What an optimal T2′ certificate looks like

Example 1: the radical anion of 1,4-pentadiene, in the valence orbitals of 6-31G

C₅H₈⁻, the radical anion of 1,4-pentadiene (SMILES C=CCC=C, with its heavy atoms numbered from the left). Its nuclei are fixed at these points, in Å:
C1 2.206 0.139 0.373
C2 1.05 −0.532 0.037
C3 0 0 −0.882
C4 −1.05 0.532 0.037
C5 −2.206 −0.139 0.373
H6 2.513 1.03 −0.157
H7 2.792 −0.126 1.244
H8 0.76 −1.395 0.627
H9 0.421 0.786 −1.525
H10 −0.421 −0.786 −1.525
H11 −0.76 1.395 0.627
H12 −2.792 0.126 1.244
H13 −2.513 −1.03 −0.157
We keep 29 electrons in 28 localized ROHF/6-31G valence orbitals of the doublet, freeze 10 core electrons and leave out everything beyond the span of the intrinsic atomic orbitals (built on a minimal ANO-RCC basis). Filled in Hartree–Fock: 1 = σ(C1–C2), 2 = π(C1–C2), 3 = σ(C1–H6), 4 = σ(C1–H7), 5 = σ(C2–C3), 6 = σ(C2–H8), 7 = σ(C3–C4), 8 = σ(C3–H9), 9 = σ(C3–H10), 10 = σ(C4–C5), 11 = π(C4–C5), 12 = σ(C4–H11), 13 = σ(C5–H12), 14 = σ(C5–H13). Half filled: 15 = p(C1) + p(C2) + p(C4) − p(C5). Empty: 16 = σ*(C1–C2), 17 = p(C1) + p(C2) − p(C4) + p(C5), 18 = σ*(C1–H6), 19 = σ*(C1–H7), 20 = σ*(C2–C3), 21 = σ*(C2–H8), 22 = σ*(C3–C4), 23 = σ*(C3–H9), 24 = σ*(C3–H10), 25 = σ*(C4–C5), 26 = σ*(C4–H11), 27 = σ*(C5–H12), 28 = σ*(C5–H13).

H is the Hamiltonian in these orbitals, defined by its integrals rounded to doubles, and E₀ is its lowest doublet energy, in this finite basis and not the continuum. Energies are in millihartree, measured from the Hartree–Fock energy, rounded to −193.74405 hartree. Hartree–Fock means the solution that our iterations reach, which need not be the lowest. Bounds are proved, rounding errors included, and other numbers are only computed. The bounds are rounded outwards, and the windows between them come from the printed numbers. A solve can stop short of its optimum, usually by under 0.1 millihartree, so two solves of the same program can differ slightly.

A lower bound L comes from a semidefinite program that writes H − L as a sum of squares, plus terms that vanish at this electron number and spin. The P, Q and G conditions supply the squares O†O in which O is a sum of terms a_p a_q (P), of terms a†_p a†_q (Q), or of terms a†_p a_q and a constant (G). The T2′ condition supplies (C + u)†(C + u) + (C + v)(C + v)†, whose three-body parts cancel. Here C is a sum of cubic terms a†_p a_q a_r, and u and v are sums of single annihilators. We take the state with S_z = S, and use the terms of T2′ that change S_z by ½. The dual program minimizes the energy over one- and two-electron density matrices that give the vanishing terms a zero mean and no allowed square a negative one. No real state need have these relaxed density matrices. A square's mean is a quadratic form in its coefficients, so each condition says that this form's matrix has no negative eigenvalue. To write it, we normal-order the terms with respect to Hartree–Fock, and count distinct products of spin-orbital operators as orthonormal.

An upper bound comes from a trial state, for which we try two or more choices of orbitals and starting point, suggested by a rough solve with T2′, and keep the most promising. Apart from the bound, we compute the state's second-order perturbation correction, from a random sample of its terms if there are too many to sum. After the rough solve, each solve starts near the trial state's density matrices or from an earlier solution, so a relaxed value that hardly affects the lower bound can stay too close to the trial state's.

A selected-CI trial state of about 500,000 determinants in localized orbitals gives E₀ ≤ −315.7, and second-order perturbation theory would lower its energy by 5.3. P, Q and G give E₀ ≥ −458.4, so the window between the bounds is 142.7 wide. Adding T2′ gives E₀ ≥ −325.0, a window of 9.3.

Where the energy is. The pair energy of two occupied orbitals is the mean of the terms of H that move an electron from each into the empty orbitals.
pair (a selection) | in the trial state | relaxed, with P, Q and G | relaxed, with T2′ too
1,1: σ(C1–C2), σ(C1–C2) | −9.6 | −14.6 | −9.8
1,2: σ(C1–C2), π(C1–C2) | −9.2 | −11.5 | −9.5
3,3: σ(C1–H6), σ(C1–H6) | −14.0 | −17.8 | −14.3
5,5: σ(C2–C3), σ(C2–C3) | −11.5 | −17.0 | −11.8
5,7: σ(C2–C3), σ(C3–C4) | −3.9 | −7.2 | −4.1
9,9: σ(C3–H10), σ(C3–H10) | −14.6 | −18.9 | −14.9
11,11: π(C4–C5), π(C4–C5) | −6.1 | −8.0 | −6.2
12,12: σ(C4–H11), σ(C4–H11) | −14.4 | −18.7 | −14.6

Where the slack is. The certificate isn't unique, since a conserved quantity such as N̂ times an annihilator can be moved between C and u and v. We move all of those out of C, which makes its coefficients traceless. A block's weight is the sum of its squared coefficients, its rank counts its orthogonal squares that weigh over 1 millihartree, and its slack is the mean of its squares in the trial state. The slacks add up to the window, apart from rounding. With T2′, the ranks can depend on how many squares our solver starts with, and need not be what the optimum requires. With P, Q and G alone:
block | rank | weight | slack
same-spin P | 36 | 1900 | 2.99
opposite-spin P | 76 | 2600 | 7.31
same-spin Q | 52 | 2300 | 4.98
opposite-spin Q | 104 | 5400 | 15.96
spin-conserving G | 269 | 34000 | 94.30
spin-flip G | 168 | 7000 | 17.09
With T2′:
block | rank | weight | slack
same-spin P | 0 | under 1 | 0.00
opposite-spin P | 11 | 880 | 0.10
same-spin Q | 2 | 57 | 0.01
opposite-spin Q | 17 | 1700 | 0.22
spin-conserving G | 19 | 3100 | 1.44
spin-flip G | 5 | 14 | 0.00
T2′ | 56 | 29000 | 7.40

Dressed annihilators. The Hartree–Fock state is annihilated by a_s if s is empty and by a†_s if s is filled. So call a_s the leading term of s, in u if s is empty and in v if it is filled. Let Z be the Gram matrix of the T2′ squares' coefficients, and let W be its block on the leading terms. Column s of Z W⁻¹ defines a square τ_s with the coefficient 1 on the leading term of s and 0 on the other leading terms. Here W is nearly singular, so in forming the τ_s we don't count the leading term of 17↑. With no repulsion, W could be f − μ on the empty orbitals and μ − f on the filled ones, for the Fock matrix f and a Fermi level μ. The table compares them. It then gives, in thousandths, the trial state's mean of the leading term's square alone (n_s or 1 − n_s, for one spin), its mean of τ_s, and the mean of τ_s at the relaxed density matrices of P, Q and G, where a negative value is a violation. We start the solver with each W_ss near |f_ss − μ|. We stop it once the bound has settled, so a W_ss that hardly affects the bound can still be well off its optimal value.
orbital | f_ss | W_ss | leading term alone | τ_s | τ_s, relaxed
1↑ σ(C1–C2) | −596 | 594 | 10.1 | 0.31 | −6.0
1↓ σ(C1–C2) | −588 | 462 | 9.4 | 0.34 | −7.0
2↑ π(C1–C2) | −185 | 250 | 17.9 | 0.54 | −8.2
2↓ π(C1–C2) | −124 | 75 | 25.6 | 1.42 | −11.3
3↑ σ(C1–H6) | −461 | 501 | 10.0 | 0.20 | −4.1
3↓ σ(C1–H6) | −450 | 378 | 10.5 | 0.24 | −5.1
4↑ σ(C1–H7) | −462 | 507 | 10.1 | 0.20 | −3.9
4↓ σ(C1–H7) | −450 | 382 | 10.5 | 0.24 | −4.9
5↑ σ(C2–C3) | −536 | 543 | 11.7 | 0.43 | −9.4
5↓ σ(C2–C3) | −518 | 419 | 13.5 | 0.56 | −12.0
6↑ σ(C2–H8) | −470 | 516 | 10.7 | 0.26 | −5.6
6↓ σ(C2–H8) | −460 | 386 | 11.2 | 0.30 | −6.5
7↑ σ(C3–C4) | −536 | 543 | 11.7 | 0.43 | −9.4
7↓ σ(C3–C4) | −518 | 419 | 13.5 | 0.56 | −12.0
8↑ σ(C3–H9) | −464 | 526 | 11.3 | 0.27 | −5.9
8↓ σ(C3–H9) | −461 | 409 | 11.5 | 0.31 | −6.5
9↑ σ(C3–H10) | −464 | 526 | 11.3 | 0.27 | −5.9
9↓ σ(C3–H10) | −461 | 409 | 11.5 | 0.31 | −6.5
10↑ σ(C4–C5) | −596 | 594 | 10.1 | 0.31 | −6.0
10↓ σ(C4–C5) | −588 | 462 | 9.4 | 0.34 | −7.0
11↑ π(C4–C5) | −185 | 250 | 17.9 | 0.54 | −8.2
11↓ π(C4–C5) | −124 | 75 | 25.6 | 1.42 | −11.3
12↑ σ(C4–H11) | −470 | 516 | 10.7 | 0.26 | −5.6
12↓ σ(C4–H11) | −460 | 386 | 11.2 | 0.30 | −6.5
13↑ σ(C5–H12) | −462 | 507 | 10.1 | 0.20 | −3.9
13↓ σ(C5–H12) | −450 | 382 | 10.5 | 0.24 | −4.9
14↑ σ(C5–H13) | −461 | 501 | 10.0 | 0.20 | −4.1
14↓ σ(C5–H13) | −450 | 378 | 10.5 | 0.24 | −5.1
15↑ | 92 | 37 | 18.0 | 7.58 | −63.6
15↓ | 370 | 67 | 29.4 | 2.52 | −11.2
16↑ σ*(C1–C2) | 1047 | 514 | 10.7 | 0.35 | −8.6
16↓ σ*(C1–C2) | 1060 | 632 | 9.6 | 0.30 | −6.5
17↑ | 414 | 17 | 48.6 | – | –
17↓ | 533 | 208 | 25.9 | 0.94 | −20.4
18↑ σ*(C1–H6) | 881 | 371 | 10.5 | 0.26 | −6.0
18↓ σ*(C1–H6) | 888 | 490 | 10.1 | 0.21 | −4.9
19↑ σ*(C1–H7) | 878 | 371 | 10.6 | 0.27 | −5.8
19↓ σ*(C1–H7) | 885 | 490 | 10.1 | 0.21 | −4.8
20↑ σ*(C2–C3) | 877 | 362 | 12.5 | 0.55 | −11.4
20↓ σ*(C2–C3) | 887 | 483 | 12.5 | 0.47 | −9.5
21↑ σ*(C2–H8) | 874 | 381 | 10.8 | 0.30 | −6.2
21↓ σ*(C2–H8) | 880 | 500 | 10.8 | 0.26 | −5.5
22↑ σ*(C3–C4) | 877 | 362 | 12.5 | 0.55 | −11.4
22↓ σ*(C3–C4) | 887 | 483 | 12.5 | 0.47 | −9.5
23↑ σ*(C3–H9) | 829 | 353 | 11.5 | 0.33 | −6.4
23↓ σ*(C3–H9) | 833 | 469 | 11.3 | 0.29 | −5.8
24↑ σ*(C3–H10) | 829 | 353 | 11.5 | 0.33 | −6.4
24↓ σ*(C3–H10) | 833 | 469 | 11.3 | 0.29 | −5.8
25↑ σ*(C4–C5) | 1047 | 514 | 10.7 | 0.35 | −8.6
25↓ σ*(C4–C5) | 1060 | 632 | 9.6 | 0.30 | −6.5
26↑ σ*(C4–H11) | 874 | 381 | 10.8 | 0.30 | −6.2
26↓ σ*(C4–H11) | 880 | 500 | 10.8 | 0.26 | −5.5
27↑ σ*(C5–H12) | 878 | 371 | 10.6 | 0.27 | −5.8
27↓ σ*(C5–H12) | 885 | 490 | 10.1 | 0.21 | −4.8
28↑ σ*(C5–H13) | 881 | 371 | 10.5 | 0.26 | −6.0
28↓ σ*(C5–H13) | 888 | 490 | 10.1 | 0.21 | −4.9

Off the diagonal, for spin up:
orbitals (a selection) | f_st | W_st
10,14 (occupied) | −113 | 97
5,7 (occupied) | −112 | 98
7,12 (occupied) | −112 | 99
3,4 (occupied) | −110 | 101
19,21 (empty) | −86 | −77
22,28 (empty) | 77 | 68
24,25 (empty) | −66 | −58
22,27 (empty) | −63 | −56

Double excitations. If the state has the amplitude t on the excitation i↑ j↓ → a↑ b↓, then to first order τ_a needs the term −t a†_b↓ a_j↓ a_i↑ and τ_i the term t a†_j↓ a_b↓ a_a↑, in order to vanish on it. First-order perturbation theory with the diagonal of f gives t = −(ai|bj)/Δ, where Δ = f_aa + f_bb − f_ii − f_jj. The trial state's counterpart is ⟨a†_a↑ a†_b↓ a_j↓ a_i↑⟩.
i,j → a,b (a selection) | (ai|bj) | Δ | first-order t | trial state | coefficient in τ_a | in τ_i
1,1 → 16,16: σ(C1–C2), σ(C1–C2) → σ*(C1–C2), σ*(C1–C2) | 146 | 3291 | −0.044 | −0.057 | 0.054 | −0.057
2,2 → 17,15: π(C1–C2), π(C1–C2) → [p(C1) + p(C2) − p(C4) + p(C5)], [p(C1) + p(C2) + p(C4) − p(C5)] | 58 | 1093 | −0.053 | −0.073 | – | −0.084
2,2 → 17,17: π(C1–C2), π(C1–C2) → [p(C1) + p(C2) − p(C4) + p(C5)], [p(C1) + p(C2) − p(C4) + p(C5)] | 66 | 1256 | −0.053 | −0.073 | – | −0.079
2,5 → 17,20: π(C1–C2), σ(C2–C3) → [p(C1) + p(C2) − p(C4) + p(C5)], σ*(C2–C3) | −32 | 2004 | 0.016 | 0.018 | – | 0.021
4,4 → 19,19: σ(C1–H7), σ(C1–H7) → σ*(C1–H7), σ*(C1–H7) | 157 | 2675 | −0.059 | −0.086 | 0.075 | −0.078
5,2 → 20,17: σ(C2–C3), π(C1–C2) → σ*(C2–C3), [p(C1) + p(C2) − p(C4) + p(C5)] | −32 | 2070 | 0.015 | 0.018 | −0.017 | 0.018
5,8 → 20,23: σ(C2–C3), σ(C3–H9) → σ*(C2–C3), σ*(C3–H9) | −42 | 2707 | 0.016 | 0.017 | −0.018 | 0.018
7,5 → 22,20: σ(C3–C4), σ(C2–C3) → σ*(C3–C4), σ*(C2–C3) | −43 | 2818 | 0.015 | 0.020 | −0.021 | 0.019
7,7 → 22,22: σ(C3–C4), σ(C3–C4) → σ*(C3–C4), σ*(C3–C4) | 147 | 2818 | −0.052 | −0.070 | 0.068 | −0.070
8,5 → 23,20: σ(C3–H9), σ(C2–C3) → σ*(C3–H9), σ*(C2–C3) | −42 | 2698 | 0.016 | 0.018 | −0.015 | 0.016
9,8 → 24,23: σ(C3–H10), σ(C3–H9) → σ*(C3–H10), σ*(C3–H9) | 44 | 2587 | −0.017 | −0.018 | 0.015 | −0.017
9,9 → 24,24: σ(C3–H10), σ(C3–H10) → σ*(C3–H10), σ*(C3–H10) | 157 | 2587 | −0.061 | −0.089 | 0.074 | −0.079
10,11 → 25,15: σ(C4–C5), π(C4–C5) → σ*(C4–C5), [p(C1) + p(C2) + p(C4) − p(C5)] | 66 | 2137 | −0.031 | −0.038 | 0.037 | −0.040
10,11 → 25,17: σ(C4–C5), π(C4–C5) → σ*(C4–C5), [p(C1) + p(C2) − p(C4) + p(C5)] | −75 | 2300 | 0.033 | 0.039 | −0.038 | 0.040
11,10 → 17,25: π(C4–C5), σ(C4–C5) → [p(C1) + p(C2) − p(C4) + p(C5)], σ*(C4–C5) | −75 | 2247 | 0.033 | 0.035 | – | 0.040
12,12 → 26,26: σ(C4–H11), σ(C4–H11) → σ*(C4–H11), σ*(C4–H11) | 159 | 2684 | −0.059 | −0.086 | 0.077 | −0.077
14,14 → 28,28: σ(C5–H13), σ(C5–H13) → σ*(C5–H13), σ*(C5–H13) | 157 | 2680 | −0.059 | −0.086 | 0.075 | −0.079
15,2 → 17,15 | 18 | 816 | −0.022 | −0.035 | – | −0.041
15,3 → 17,18: [p(C1) + p(C2) + p(C4) − p(C5)], σ(C1–H6) → [p(C1) + p(C2) − p(C4) + p(C5)], σ*(C1–H6) | 31 | 1660 | −0.019 | −0.020 | – | −0.031
15,7 → 17,15 | 24 | 1210 | −0.020 | −0.027 | – | −0.055
15,12 → 17,26: [p(C1) + p(C2) + p(C4) − p(C5)], σ(C4–H11) → [p(C1) + p(C2) − p(C4) + p(C5)], σ*(C4–H11) | −34 | 1662 | 0.020 | 0.022 | – | 0.035

Other terms. These are the largest coefficients of a†_p↓ a_q↓ a_r↑ in some of the τ_s for spin up. Before each we give the integral (sr|pq), to which its product with a†_s contributes.

τ_9, led by σ(C3–H10):
p,q,r | (sr|pq) | coefficient
24,24,9: σ*(C3–H10), σ*(C3–H10), σ(C3–H10) | 628 | −0.12
9,9,9: σ(C3–H10), σ(C3–H10), σ(C3–H10) | 672 | −0.09
9,24,24: σ(C3–H10), σ*(C3–H10), σ*(C3–H10) | 157 | −0.08
24,9,24: σ*(C3–H10), σ(C3–H10), σ*(C3–H10) | 157 | −0.06
9,9,24: σ(C3–H10), σ(C3–H10), σ*(C3–H10) | −4 | 0.06
24,24,24: σ*(C3–H10), σ*(C3–H10), σ*(C3–H10) | 2 | 0.06
9,24,9: σ(C3–H10), σ*(C3–H10), σ(C3–H10) | −4 | 0.05
23,23,24: σ*(C3–H9), σ*(C3–H9), σ*(C3–H10) | 107 | −0.05

τ_20, led by σ*(C2–C3):
p,q,r | (sr|pq) | coefficient
20,20,20: σ*(C2–C3), σ*(C2–C3), σ*(C2–C3) | 628 | 0.11
5,5,20: σ(C2–C3), σ(C2–C3), σ*(C2–C3) | 629 | 0.09
5,20,5: σ(C2–C3), σ*(C2–C3), σ(C2–C3) | 147 | 0.08
9,9,5: σ(C3–H10), σ(C3–H10), σ(C2–C3) | −92 | −0.07
8,8,5: σ(C3–H9), σ(C3–H9), σ(C2–C3) | −91 | −0.07
24,24,5: σ*(C3–H10), σ*(C3–H10), σ(C2–C3) | −101 | −0.07
23,23,5: σ*(C3–H9), σ*(C3–H9), σ(C2–C3) | −100 | −0.07
20,5,5: σ*(C2–C3), σ(C2–C3), σ(C2–C3) | 147 | 0.07

τ_24, led by σ*(C3–H10):
p,q,r | (sr|pq) | coefficient
9,9,24: σ(C3–H10), σ(C3–H10), σ*(C3–H10) | 628 | 0.18
24,24,24: σ*(C3–H10), σ*(C3–H10), σ*(C3–H10) | 633 | 0.13
9,24,9: σ(C3–H10), σ*(C3–H10), σ(C3–H10) | 157 | 0.09
24,9,9: σ*(C3–H10), σ(C3–H10), σ(C3–H10) | 157 | 0.07
24,9,24: σ*(C3–H10), σ(C3–H10), σ*(C3–H10) | 2 | −0.06
9,9,9: σ(C3–H10), σ(C3–H10), σ(C3–H10) | −4 | −0.05
8,8,24: σ(C3–H9), σ(C3–H9), σ*(C3–H10) | 417 | 0.04
24,24,9: σ*(C3–H10), σ*(C3–H10), σ(C3–H10) | 2 | −0.04

τ_26, led by σ*(C4–H11):
p,q,r | (sr|pq) | coefficient
12,12,26: σ(C4–H11), σ(C4–H11), σ*(C4–H11) | 641 | 0.15
26,26,26: σ*(C4–H11), σ*(C4–H11), σ*(C4–H11) | 649 | 0.13
12,26,12: σ(C4–H11), σ*(C4–H11), σ(C4–H11) | 159 | 0.10
26,12,26: σ*(C4–H11), σ(C4–H11), σ*(C4–H11) | 1 | −0.08
26,12,12: σ*(C4–H11), σ(C4–H11), σ(C4–H11) | 159 | 0.08
26,26,12: σ*(C4–H11), σ*(C4–H11), σ(C4–H11) | 1 | −0.07
12,12,12: σ(C4–H11), σ(C4–H11), σ(C4–H11) | 2 | −0.05
25,26,25: σ*(C4–C5), σ*(C4–H11), σ*(C4–C5) | 24 | 0.05

How the squares rebuild H. The term a†_s↑ a†_p↓ a_q↓ a_r↑ has the coefficient (sr|pq) in H. The T2′ squares supply it through products of a cubic term with a single operator from u or v, which can carry any of the four indices, and through products of two cubic terms. Up to rounding, the parts in each row add up to the integral.
integral (a selection) | value | single s | single r | single p | single q | two cubic terms | P | Q and G
(1,16|2,15) | 66 | 22 | 19 | 3 | 3 | 0 | 0 | 20
(2,15|2,15) | 61 | 26 | −2 | 9 | 7 | 4 | 0 | 17
(6,21|15,17) | 34 | 10 | 6 | 0 | 2 | 2 | 0 | 14
(7,22|15,17) | 46 | 17 | 10 | 0 | 3 | 4 | 0 | 13
(8,23|8,23) | 157 | 40 | 26 | 29 | 37 | −17 | 9 | 34
(10,11|10,11) | 59 | 3 | 5 | 0 | 2 | 3 | 0 | 45
(10,11|17,25) | −31 | −14 | −2 | −4 | −12 | 0 | 0 | 0
(11,15|11,17) | −58 | −20 | 2 | −7 | −15 | −2 | 0 | −16
(12,26|12,26) | 159 | 38 | 29 | 27 | 38 | −15 | 9 | 33
(15,17|15,17) | 119 | 30 | 8 | 0 | 30 | 34 | 0 | 17

Example 2: triplet cyanocarbene with its C2–C3 bond stretched to 2.15 Å, in 6-311G

The definitions and methods carry over from above, with every symbol now referring to this example.

Triplet cyanocarbene (C₂HN, SMILES N#C[CH], with its heavy atoms numbered from the left), with its C2–C3 bond stretched from 1.27 to 2.15 Å. Its nuclei are fixed at these points, in Å:
N 0 0 1.584
C2 0 0 0.386
C3 0 0 −1.764
H 0 0 −2.815
We keep 14 electrons in 39 delocalized ROHF/6-311G orbitals of the triplet, and freeze 6 core electrons. They are named by their main parts. Filled in Hartree–Fock: 1 = sp(N) + σ(N–C2), 2 = σ(C3–H), 3 = sp(N) − σ(C2–C3), 4 = sp(N) − σ(N–C2) + σ(C2–C3), 5 = πx(N–C2), 6 = πy(N–C2). Half filled: 7 = px(C3), 8 = py(C3). Empty: 9 = σ*(C2–C3) − σ*(C3–H), 10 = πx*(N–C2), 11 = πy*(N–C2), 12 = σ*(C2–C3) + σ*(C3–H), 13 = σ*(N–C2). Outer (empty, and beyond the valence shells): 14–21 = s, s, px, py, pz, px, py, pz on N; 22–29 = s, s, px, py, pz, px, py, pz on C2; 30–37 = s, s, px, py, pz, px, py, pz on C3; 38–39 = s, s on H.

H is the Hamiltonian in these orbitals, defined by its integrals rounded to doubles, and E₀ is its lowest triplet energy, in this finite basis and not the continuum. Energies are in millihartree, measured from the Hartree–Fock energy, rounded to −130.42036 hartree.

A selected-CI trial state of about 1 million determinants in localized orbitals gives E₀ ≤ −355.4, and second-order perturbation theory would lower its energy by 3.7. P, Q and G give E₀ ≥ −450.5, so the window between the bounds is 95.1 wide. Adding T2′ gives E₀ ≥ −365.9, a window of 10.5.

Where the energy is.
pair (a selection) | in the trial state | relaxed, with P, Q and G | relaxed, with T2′ too
1,5 | −15.5 | −20.9 | −16.0
3,3 | −13.6 | −19.4 | −14.0
3,4 | −20.6 | −24.1 | −20.7
3,5 | −14.9 | −19.4 | −15.9
4,4 | −16.0 | −18.1 | −16.4
5,5 | −25.9 | −28.1 | −26.2
5,6 | −38.3 | −44.4 | −39.1

Where the slack is. With P, Q and G alone:
block | rank | weight | slack
same-spin P | 891 | 200000 | 6.94
opposite-spin P | 976 | 230000 | 14.42
same-spin Q | 6 | 95 | 0.49
opposite-spin Q | 22 | 1400 | 7.12
spin-conserving G | 406 | 160000 | 54.33
spin-flip G | 357 | 90000 | 11.69
With T2′:
block | rank | weight | slack
same-spin P | 334 | 13000 | 0.02
opposite-spin P | 373 | 23000 | 0.14
same-spin Q | 0 | under 1 | 0.00
opposite-spin Q | 5 | 360 | 0.21
spin-conserving G | 71 | 4200 | 0.57
spin-flip G | 54 | 880 | 0.01
T2′ | 102 | 270000 | 9.43

Dressed annihilators. Here W is nearly singular, so in forming the τ_s we don't count the leading terms of 7↑, 8↑ and 9↑.
orbital (a selection) | f_ss | W_ss | leading term alone | τ_s | τ_s, relaxed
1↑ | −1254 | 656 | 9.7 | 0.42 | −9.4
1↓ | −1253 | 620 | 9.4 | 0.43 | −9.7
2↑ | −969 | 420 | 15.1 | 0.41 | −8.3
2↓ | −803 | 280 | 38.5 | 0.98 | −21.1
3↑ | −658 | 184 | 40.3 | 1.94 | −19.9
3↓ | −645 | 143 | 47.1 | 2.51 | −21.8
4↑ | −554 | 118 | 75.3 | 2.85 | −21.3
4↓ | −533 | 66 | 67.3 | 4.99 | −32.8
5↑ | −494 | 80 | 47.1 | 2.36 | −5.2
5↓ | −491 | 50 | 48.0 | 2.99 | 2.9
6↑ | −494 | 81 | 47.1 | 2.33 | −5.2
6↓ | −491 | 50 | 48.0 | 3.00 | 2.9
7↑ | −466 | 6 | 26.9 | – | –
7↓ | 135 | 52 | 20.2 | 1.33 | −4.6
8↑ | −466 | 5 | 26.9 | – | –
8↓ | 135 | 52 | 20.2 | 1.33 | −4.7
9↑ | −37 | 19 | 136.7 | – | –
9↓ | 38 | 111 | 77.7 | 2.84 | −21.8
10↑ | 234 | 213 | 44.6 | 1.49 | −26.5
10↓ | 241 | 236 | 45.9 | 1.32 | −24.7
11↑ | 234 | 213 | 44.6 | 1.49 | −26.5
11↓ | 241 | 236 | 45.9 | 1.32 | −24.8
12↑ | 602 | 547 | 13.5 | 0.25 | −5.3
12↓ | 649 | 585 | 11.3 | 0.22 | −2.8
13↑ | 1011 | 891 | 9.6 | 0.27 | −6.6
13↓ | 1014 | 918 | 10.1 | 0.27 | −5.8
14↑ | 3224 | 3053 | 3.5 | 0.18 | −0.7
16↑ | 916 | 818 | 2.7 | 0.16 | −0.8
22↑ | 1648 | 1608 | 2.3 | 0.20 | −0.7
24↑ | 693 | 675 | 2.4 | 0.19 | −1.1
38↑ | 335 | 366 | 0.9 | 0.10 | 0.1

Off the diagonal, for spin up:
orbitals (a selection) | f_st | W_st
6,8 (occupied) | −20 | 11
2,4 (occupied) | −13 | 10
14,15 (empty) | 7534 | 7495
30,31 (empty) | 4845 | 4795
22,23 (empty) | 4577 | 4524
14,23 (empty) | 1261 | 1234

Double excitations.
i,j → a,b (a selection) | (ai|bj) | Δ | first-order t | trial state | coefficient in τ_a | in τ_i
1,1 → 13,13 | 115 | 4532 | −0.025 | −0.030 | 0.025 | −0.029
1,5 → 13,10 | 97 | 2997 | −0.032 | −0.031 | 0.026 | −0.032
2,2 → 9,9 | 56 | 1773 | −0.032 | −0.038 | – | −0.049
2,4 → 9,9 | 24 | 1503 | −0.016 | −0.032 | – | −0.017
3,3 → 9,9 | 77 | 1304 | −0.059 | −0.072 | – | −0.077
3,4 → 9,9 | −58 | 1192 | 0.049 | 0.076 | – | 0.076
3,5 → 9,10 | 56 | 1353 | −0.041 | −0.052 | – | −0.061
3,5 → 10,9 | 18 | 1421 | −0.013 | −0.030 | 0.029 | −0.041
4,2 → 9,9 | 24 | 1358 | −0.018 | −0.045 | – | −0.011
4,2 → 12,9 | 32 | 1997 | −0.016 | −0.026 | 0.019 | −0.030
4,3 → 9,9 | −58 | 1200 | 0.048 | 0.083 | – | 0.101
4,4 → 9,9 | 82 | 1088 | −0.075 | −0.125 | – | −0.136
5,3 → 9,10 | 18 | 1343 | −0.013 | −0.043 | – | −0.037
5,6 → 10,11 | 130 | 1460 | −0.089 | −0.082 | 0.087 | −0.102
5,6 → 11,10 | 16 | 1460 | −0.011 | −0.039 | 0.029 | −0.038
6,3 → 11,9 | 56 | 1411 | −0.040 | −0.039 | 0.039 | −0.055
6,6 → 11,11 | 162 | 1460 | −0.111 | −0.135 | 0.125 | −0.153
7,2 → 9,7 | −43 | 1367 | 0.031 | 0.064 | – | –
7,3 → 9,7 | 10 | 1209 | −0.008 | −0.041 | – | –
8,2 → 12,8 | 30 | 2006 | −0.015 | −0.029 | 0.032 | –
8,4 → 9,8 | −17 | 1097 | 0.015 | 0.087 | – | –

Other terms.

τ_1:
p,q,r | (sr|pq) | coefficient
1,1,1 | 737 | −0.06
13,13,1 | 683 | −0.05
19,19,13 | 152 | −0.05
20,20,13 | 152 | −0.05
15,15,3 | 138 | −0.05
1,4,1 | −99 | 0.04
1,5,5 | 88 | −0.04
1,6,6 | 88 | −0.04

τ_4:
p,q,r | (sr|pq) | coefficient
2,2,9 | −104 | 0.40
37,37,9 | −123 | 0.35
8,8,9 | −99 | 0.35
12,12,9 | −102 | 0.35
7,7,9 | −99 | 0.35
32,32,9 | −78 | 0.31
35,35,9 | −111 | 0.31
33,33,9 | −78 | 0.31

τ_13:
p,q,r | (sr|pq) | coefficient
23,23,26 | −148 | −0.04
6,1,11 | 50 | 0.03
5,1,10 | 50 | 0.03
3,4,9 | −62 | −0.03
1,1,13 | 683 | 0.03
11,6,26 | 8 | 0.03
10,5,26 | 8 | 0.03
13,1,26 | 10 | 0.03

How the squares rebuild H.
integral (a selection) | value | single s | single r | single p | single q | two cubic terms | P | Q and G
(1,5|1,5) | 88 | 24 | 3 | 24 | 2 | 8 | 0 | 26
(2,8|2,8) | 83 | 40 | 1 | 27 | 4 | 6 | 3 | 1
(3,4|3,4) | 169 | 23 | 9 | 18 | 9 | 60 | 1 | 50
(3,4|6,11) | 112 | 12 | 2 | 7 | 25 | 56 | 0 | 11
(3,4|9,13) | −62 | −14 | −2 | −1 | −13 | −28 | 0 | −4
(5,10|6,11) | 130 | 9 | 20 | 6 | 25 | 56 | 0 | 15
(6,11|6,11) | 162 | 13 | 29 | 8 | 36 | 55 | 2 | 19
(7,32|8,33) | 84 | 0 | 32 | 1 | 33 | 11 | 1 | 6
(8,33|8,33) | 108 | 0 | 42 | 0 | 37 | 15 | 8 | 6
(8,33|36,33) | 102 | 0 | 7 | 7 | 29 | 33 | 17 | 10
(16,19|16,19) | 104 | 0 | 46 | 0 | 48 | −14 | 27 | −3
(32,35|32,35) | 119 | 1 | 49 | 1 | 68 | −6 | 7 | −1